Li₃He¹⁰⁺ as an irregular planar cluster: a lower bound from the local energy, built term by term

An electron moves around these fixed nuclei, with positions (x, y, z) in bohr:
  1: charge 2 at (0.08, 0.17, 0)
  2: charge 3 at (−0.15, −0.24, 0)
  3: charge 3 at (0.42, 0.02, 0)
  4: charge 3 at (−0.31, 0.18, 0)
E is the ground-state energy. In atomic units, without the constant repulsion between the nuclei, H = −∇²/2 + V, where V is the sum over the nuclei of −(charge)/(distance from the nucleus). Write Δ for ∇².
A variational calculation with many Gaussians gives E ≈ −22.48 (computed). The task is to prove a lower bound without a basis set.

Terms that are alike share a coefficient, and are written as sums:
  Σ is over all the nuclei
  Σ_A is over nucleus 1
  Σ_B is over nucleus 2
  Σ_C is over nucleus 3
  Σ_D is over nucleus 4
  Σ_L is over the pair (1, 4), 0.39 apart
  Σ_M is over the pair (1, 2), 0.47 apart
  Σ_N is over the pair (2, 4), 0.45 apart
  Σ_O is over the pair (2, 3), 0.63 apart
  Σ_U is over the triple (1, 2, 3)
Inside a sum, a, b and d are the electron's distances from the first, second and third nucleus. So |∇a| = 1 and Δa = 2/a, and c = ∇a·∇b is the cosine of the angle between the directions to the two nuclei. Also r² = x² + y² + z².

The local energy of φ = exp(−S) is
  W = Hφ/φ = V + ΔS/2 − |∇S|²/2.
For any state ψ, integration by parts gives ⟨ψ|H − W|ψ⟩ = ∫|∇ψ − ψ∇φ/φ|²/2 ≥ 0, so E ≥ inf W (Barta's inequality). Here S must be finite inside the region. It may have cusps, but no kink across a surface, which would add a delta function to W. W is concave in the coefficients of S, so optimizing them is a convex problem with one constraint for each configuration, and only a few constraints are active. Adding a multiple of f to S changes W at the rate Δf/2 − ∇S·∇f. It can raise the best bound by at most its coefficient times the sum of these rates, weighted by the active constraints' Lagrange multipliers. Limits are for ε → 0⁺. Where W diverges, the constraint is that its leading coefficient is not negative, and the rates are those of that coefficient. The rates use the printed coefficients. Multipliers and optimized values are only computed. The multipliers add up to 1, apart from those where W diverges, and negligible ones are left out. “Proved” means that W ≥ the bound was verified for all configurations by interval arithmetic on boxes, with 1/r as a coordinate far away, and with each pole bounded through its coefficient. Proved bounds are rounded down, and the gaps and their percentages come from the bounds and E as printed.

Start with S = α Σ_A(a) + β Σ_B(a) + γ Σ_C(a) + δ Σ_D(a), a product of orbitals on all the nuclei. W's poles at the nuclei must not be negative, so α ≥ 2, β ≥ 3, γ ≥ 3 and δ ≥ 3. But far away all the ∇a are parallel, so |∇S|² tends to at least 121, and the best bound is only −121/2. S needs each cusp only near its own nucleus.

Each new term comes from a scan of simple ones, with additive constants sized from the variational calculation. Every candidate in turn is added, with all the coefficients roughly optimized, and one is picked by how close its bound comes to the computed E, with a penalty for a long formula. The other candidates shown are sampled afterwards, favouring those that gain, but leaving out any that beat it or nearly tie. Pairs of the candidates shown are tried too, though some may be skipped. A pair is kept only if it looks clearly better than those tried that include the term picked and have no tiny coefficient. The search also tries dropping a term that it added earlier, or changing any additive constant in it. These tries are reported only when they are adopted.

Round 1. About 430 candidates are tried for a term ηf, including these:
  f = Σ_O(a/(0.3 + b)), Δf = Σ_O(2/(a(0.3 + b)) − 2a/(b(0.3 + b)²) − 2c/(0.3 + b)² + 2a/(0.3 + b)³).
  f = Σ_A(1/(0.03 + a²)), Δf = Σ_A(8a²/(0.03 + a²)³ − 6/(0.03 + a²)²).
  f = ln(Σ(exp(−3a))), for which, with m for the sum, ∇m = Σ((−3 exp(−3a))∇a), Δm = Σ((9 − 6/a) exp(−3a)) and Δf = Δm/m − |∇m|²/m².
  f = Σ_M(a/(0.1 + b)), Δf = Σ_M(2/(a(0.1 + b)) − 2a/(b(0.1 + b)²) − 2c/(0.1 + b)² + 2a/(0.1 + b)³).
  f = Σ_M(a/(0.3 + b)), Δf = Σ_M(2/(a(0.3 + b)) − 2a/(b(0.3 + b)²) − 2c/(0.3 + b)² + 2a/(0.3 + b)³).
  f = Σ_C(√(0.1 + a²)), Δf = Σ_C(3/√(0.1 + a²) − a²/((0.1 + a²)√(0.1 + a²))).
  f = Σ_M(1/(a + b)), Δf = Σ_M(−2/(a(a + b)²) − 2/(b(a + b)²) + 4(1 + c)/(a + b)³).
With all the coefficients optimized again:
  f | best η | bound
  Σ_O(a/(0.3 + b)) | −1.6 | −49.6
  Σ_A(1/(0.03 + a²)) | no gain (meaning under about 1% of what is left to gain)
  ln(Σ(exp(−3a))) | −1.4 | −23.1
  Σ_M(a/(0.1 + b)) | −0.068 | −49.8
  Σ_M(a/(0.3 + b)) | −1.5 | −41.4
  Σ_C(√(0.1 + a²)) | −0.33 | −57.0
  Σ_M(1/(a + b)) | −0.36 | −46.6
Keep ln(Σ(exp(−3a))), so that S = α Σ_A(a) + β Σ_B(a) + γ Σ_C(a) + δ Σ_D(a) + η ln(Σ(exp(−3a))).
With η = −1.43, δ = 0.69, γ = 0.45, β = 0.53 and α = −0.15, E ≥ −23.17 is proved, which leaves a gap of 0.69 to the computed E.
At the optimum, the active constraints are:
  (1) (−0.047, −0.006, 0.205), 0.30 from nucleus 1: multiplier 0.55
  (2) (−0.31, 0.34, 0), 0.16 from nucleus 4: multiplier 0.21
  (3) (−0.15, −0.35, 0), 0.11 from nucleus 2: multiplier 0.12
  (4) (0.19, 0.26, 0), 0.14 from nucleus 1: multiplier 0.08
  (5) (0.52, 0.07, 0), 0.11 from nucleus 3: multiplier 0.04

Round 2. About 330 candidates are tried for a term ζf, including these:
  f = Σ_L(ln(a² + b²)), Δf = Σ_L(12/(a² + b²) − 4a²/(a² + b²)² − 4b²/(a² + b²)² − 8abc/(a² + b²)²).
  f = ln(Σ(1/(0.2 + a))), for which, with m for the sum, ∇m = Σ((−1/(0.2 + a)²)∇a), Δm = Σ(2/(0.2 + a)³ − 2/(a(0.2 + a)²)) and Δf = Δm/m − |∇m|²/m².
  f = Σ_A(√(0.3 + a²)), Δf = Σ_A(3/√(0.3 + a²) − a²/((0.3 + a²)√(0.3 + a²))).
  f = 1/(0.03 + r²), Δf = 8r²/(0.03 + r²)³ − 6/(0.03 + r²)².
  f = ln(Σ(1/(0.5 + a))), for which, with m for the sum, ∇m = Σ((−1/(0.5 + a)²)∇a), Δm = Σ(2/(0.5 + a)³ − 2/(a(0.5 + a)²)) and Δf = Δm/m − |∇m|²/m².
  f = Σ_O(ln(a + b)), Δf = Σ_O(2/(a(a + b)) + 2/(b(a + b)) − 2(1 + c)/(a + b)²).
  f = Σ_U(abd/(a + b + d)²).
With all the coefficients optimized again:
  f | rates at (1), (2), (3), (4), (5) | weighted sum | best ζ | bound
  Σ_L(ln(a² + b²)) | 1.2, −5.4, −14, −2.9, −12 | −2.9 | −0.010 | −23.14
  ln(Σ(1/(0.2 + a))) | 1.1, 2.8, −0.17, −0.30, 0.41 | 1.2 | 0.080 | −23.07
  Σ_A(√(0.3 + a²)) | 1.1, −0.31, −2.1, 1.6, −1.3 | 0.36 | 0.89 | −22.99
  1/(0.03 + r²) | 130, 84, 140, 150, 69 | 120 | 0.000086 | −23.15
  ln(Σ(1/(0.5 + a))) | 0.081, 1.4, 0.21, −0.55, 0.56 | 0.34 | 0.69 | −22.94
  Σ_O(ln(a + b)) | 1.0, −5.0, −0.063, −1.7, −3.5 | −0.78 | −0.045 | −23.14
  Σ_U(abd/(a + b + d)²) | −0.15, −0.30, 0.44, 0.14, 0.36 | −0.067 | −0.61 | −23.14
Keep ln(Σ(1/(0.5 + a))), so that S = α Σ_A(a) + β Σ_B(a) + γ Σ_C(a) + δ Σ_D(a) + η ln(Σ(exp(−3a))) + ζ ln(Σ(1/(0.5 + a))).
With ζ = 0.7, η = −1.63, δ = 0.73, γ = 0.5, β = 0.612 and α = −0.069, E ≥ −22.96 is proved, which leaves a gap of 0.48.
At the optimum, the active constraints are:
  (1) (−0.07, −0.01, 0.26), 0.35 from nucleus 1: multiplier 0.75
  (2) (−0.28, 0.37, 0), 0.19 from nucleus 4: multiplier 0.23
  (3) (0.16, 0.19, 0), 0.082 from nucleus 1: multiplier 0.02
  (4) (ε − 0.15, −0.24, 0), on nucleus 2: εW → β − 1.81η − 0.805ζ − 3 (to three digits), multiplier 0.68
  (5) (0.42 + ε, 0.02, 0), on nucleus 3: εW → γ − 1.89η − 0.827ζ − 3 (to three digits), multiplier 0.45
  (6) (0.08 + ε, 0.17, 0), on nucleus 1: εW → α − 1.59η − 0.754ζ − 2 (to three digits), multiplier 0.22

Round 3. About 330 candidates are tried for a term κf, including these:
  f = Σ_L(ab/(1 + a + b)), Δf = Σ_L(2a/(b(1 + a + b)) + 2b/(a(1 + a + b)) + 2c/(1 + a + b) − 2a(2 + c)/(1 + a + b)² − 2b(2 + c)/(1 + a + b)² + 4ab(1 + c)/(1 + a + b)³).
  f = 1/(0.1 + r²), Δf = 8r²/(0.1 + r²)³ − 6/(0.1 + r²)².
  f = x²/(0.3 + r²), Δf = 2/(0.3 + r²) − 14x²/(0.3 + r²)² + 8r²x²/(0.3 + r²)³.
  f = ln(Σ_A(exp(−6a)) + Σ_B(exp(−6a)) + 2 Σ_C(exp(−6a)) + Σ_D(exp(−6a))).
  f = ln(Σ_A(exp(−1.5a)) + Σ_B(exp(−1.5a)) + Σ_C(exp(−1.5a)) + 0.03 Σ_D(exp(−1.5a))).
With all the coefficients optimized again:
  f | rates at (1), (2), (3), (4), (5), (6) | weighted sum | best κ | bound
  Σ_L(ab/(1 + a + b)) | −0.074, −0.0098, 2.8, 0, 0, 0.28 | 0.060 | 0.22 | −22.94
  1/(0.1 + r²) | 24, 41, 6.2, 0, 0, 0 | 28 | 0.00084 | −22.92
  x²/(0.3 + r²) | 2.5, 0.11, −0.39, 0, 0, 0 | 1.9 | 0.068 | −22.85
  ln(Σ_A(exp(−6a)) + Σ_B(exp(−6a)) + 2 Σ_C(exp(−6a)) + Σ_D(exp(−6a))) | 10, 4.5, −27, −5.1, −5.6, −4.4 | 1.0 | 0.13 | −22.86
  ln(Σ_A(exp(−1.5a)) + Σ_B(exp(−1.5a)) + Σ_C(exp(−1.5a)) + 0.03 Σ_D(exp(−1.5a))) | 0.548, 3.31, −6.86, −0.789, −0.760, −0.720 | −0.0018 | no gain
Keep x²/(0.3 + r²), so that S = α Σ_A(a) + β Σ_B(a) + γ Σ_C(a) + δ Σ_D(a) + η ln(Σ(exp(−3a))) + ζ ln(Σ(1/(0.5 + a))) + κx²/(0.3 + r²).
With κ = 0.07, ζ = 0.84, η = −1.71, δ = 0.66, γ = 0.47, β = 0.579 and α = −0.077, E ≥ −22.87 is proved, which leaves a gap of 0.39.
At the optimum, the active constraints with the largest multipliers, apart from those where W diverges, are:
  (1) (−0.134, 0.018, 0.242), 0.34 from nucleus 4: multiplier 0.644
  (2) (0.23, 0.19, 0), 0.15 from nucleus 1: multiplier 0.18
  (3) (−0.62, 0.18, 0), 0.31 from nucleus 4: multiplier 0.09
  (4) (−0.41, 0.33, 0), 0.18 from nucleus 4: multiplier 0.08

Round 4. About 310 candidates are tried for a term νf, including these:
  f = Σ_N(1/(0.03 + ab)), Δf = Σ_N(−2a/(b(0.03 + ab)²) − 2b/(a(0.03 + ab)²) − 2c/(0.03 + ab)² + 2a²/(0.03 + ab)³ + 2b²/(0.03 + ab)³ + 4abc/(0.03 + ab)³).
  f = ln(Σ_A(exp(−6a)) + Σ_B(exp(−6a)) + 2 Σ_C(exp(−6a)) + Σ_D(exp(−6a))).
  f = ln(0.03 Σ_A(exp(−4a)) + Σ_B(exp(−4a)) + Σ_C(exp(−4a)) + Σ_D(exp(−4a))).
  f = Σ_O(ln(0.3 + ab)), Δf = Σ_O(2a/(b(0.3 + ab)) + 2b/(a(0.3 + ab)) + 2c/(0.3 + ab) − a²/(0.3 + ab)² − b²/(0.3 + ab)² − 2abc/(0.3 + ab)²).
With all the coefficients optimized again:
  f | best ν | bound
  Σ_N(1/(0.03 + ab)) | −0.000088 | −22.84
  ln(Σ_A(exp(−6a)) + Σ_B(exp(−6a)) + 2 Σ_C(exp(−6a)) + Σ_D(exp(−6a))) | 0.071 | −22.80
  ln(0.03 Σ_A(exp(−4a)) + Σ_B(exp(−4a)) + Σ_C(exp(−4a)) + Σ_D(exp(−4a))) | no gain
  Σ_O(ln(0.3 + ab)) | 0.053 | −22.81
Keep ln(Σ_A(exp(−6a)) + Σ_B(exp(−6a)) + 2 Σ_C(exp(−6a)) + Σ_D(exp(−6a))), so that S = α Σ_A(a) + β Σ_B(a) + γ Σ_C(a) + δ Σ_D(a) + η ln(Σ(exp(−3a))) + ζ ln(Σ(1/(0.5 + a))) + κx²/(0.3 + r²) + ν ln(Σ_A(exp(−6a)) + Σ_B(exp(−6a)) + 2 Σ_C(exp(−6a)) + Σ_D(exp(−6a))).
With ν = 0.07, κ = 0.06, ζ = 0.83, η = −1.96, δ = 0.59, γ = 0.41, β = 0.476 and α = −0.19, E ≥ −22.82 is proved, which leaves a gap of 0.34.
At the optimum, the active constraints are:
  (1) (−0.062, 0.031, 0.176), 0.27 from nucleus 1: multiplier 0.5
  (2) (−0.37, 0.23, 0.24), 0.25 from nucleus 4: multiplier 0.23
  (3) (0.44, 0.2, 0), 0.18 from nucleus 3: multiplier 0.22
  (4) (−0.34, 0.35, 0), 0.17 from nucleus 4: multiplier 0.03
  (5) (1/ε, 0.1/ε, 0), far away: multiplier 0.02
  (6) (ε − 0.15, −0.24, 0), on nucleus 2: εW → β − 1.81η − 0.805ζ − 5.11ν − 3 (to three digits), multiplier 0.78

Round 5. About 310 candidates are tried for a term τf, including these:
  f = x²/√(0.03 + r²), Δf = −7x²/((0.03 + r²)√(0.03 + r²)) + 3r²x²/((0.03 + r²)²√(0.03 + r²)) + 2/√(0.03 + r²).
  f = y²/(0.1 + r²), Δf = 2/(0.1 + r²) − 14y²/(0.1 + r²)² + 8r²y²/(0.1 + r²)³.
  f = Σ_A(a²/(1 + a)), Δf = Σ_A(6/(1 + a) − 6a/(1 + a)² + 2a²/(1 + a)³).
  f = Σ_A(a²/(0.3 + a)), Δf = Σ_A(6/(0.3 + a) − 6a/(0.3 + a)² + 2a²/(0.3 + a)³).
  f = Σ_D(ln(0.3 + a)), Δf = Σ_D(2/(a(0.3 + a)) − 1/(0.3 + a)²).
  f = Σ_L(ln(0.1 + ab)), Δf = Σ_L(2a/(b(0.1 + ab)) + 2b/(a(0.1 + ab)) + 2c/(0.1 + ab) − a²/(0.1 + ab)² − b²/(0.1 + ab)² − 2abc/(0.1 + ab)²).
With all the coefficients optimized again:
  f | rates at (1), (2), (3), (4), (5), (6) | weighted sum | best τ | bound
  x²/√(0.03 + r²) | 3.4, −1.7, −3.8, −1.0, −6.7, 0 | 0.31 | 0.057 | −22.78
  y²/(0.1 + r²) | 7.1, 0.56, −0.93, −6.0, 0, 0 | 3.3 | 0.020 | −22.75
  Σ_A(a²/(1 + a)) | 1.16, −1.13, 0.0187, −0.688, −6.75, 0 | 0.17 | 0.29 | −22.76
  Σ_A(a²/(0.3 + a)) | 1.76, −2.01, −0.340, −1.40, −6.75, 0 | 0.17 | 0.089 | −22.79
  Σ_D(ln(0.3 + a)) | 0.88, −3.1, −2.4, −0.69, 0, 0 | −0.82 | −0.049 | −22.77
  Σ_L(ln(0.1 + ab)) | 3.0, −6.4, −5.5, −2.0, 0, 0 | −1.2 | −0.038 | −22.78
Keep y²/(0.1 + r²), so that S = α Σ_A(a) + β Σ_B(a) + γ Σ_C(a) + δ Σ_D(a) + η ln(Σ(exp(−3a))) + ζ ln(Σ(1/(0.5 + a))) + κx²/(0.3 + r²) + ν ln(Σ_A(exp(−6a)) + Σ_B(exp(−6a)) + 2 Σ_C(exp(−6a)) + Σ_D(exp(−6a))) + τy²/(0.1 + r²).
With τ = 0.02, ν = 0.08, κ = 0.09, ζ = 0.86, η = −2.043, δ = 0.53, γ = 0.38, β = 0.401 and α = −0.22, E ≥ −22.76 is proved, which leaves a gap of 0.28.

In all, S = −0.22 Σ_A(a) + 0.401 Σ_B(a) + 0.38 Σ_C(a) + 0.53 Σ_D(a) − 2.043 ln(Σ(exp(−3a))) + 0.86 ln(Σ(1/(0.5 + a))) + 0.09x²/(0.3 + r²) + 0.08 ln(Σ_A(exp(−6a)) + Σ_B(exp(−6a)) + 2 Σ_C(exp(−6a)) + Σ_D(exp(−6a))) + 0.02y²/(0.1 + r²)
gives E ≥ −22.76. The gap is 1.2% of the binding energy, −E.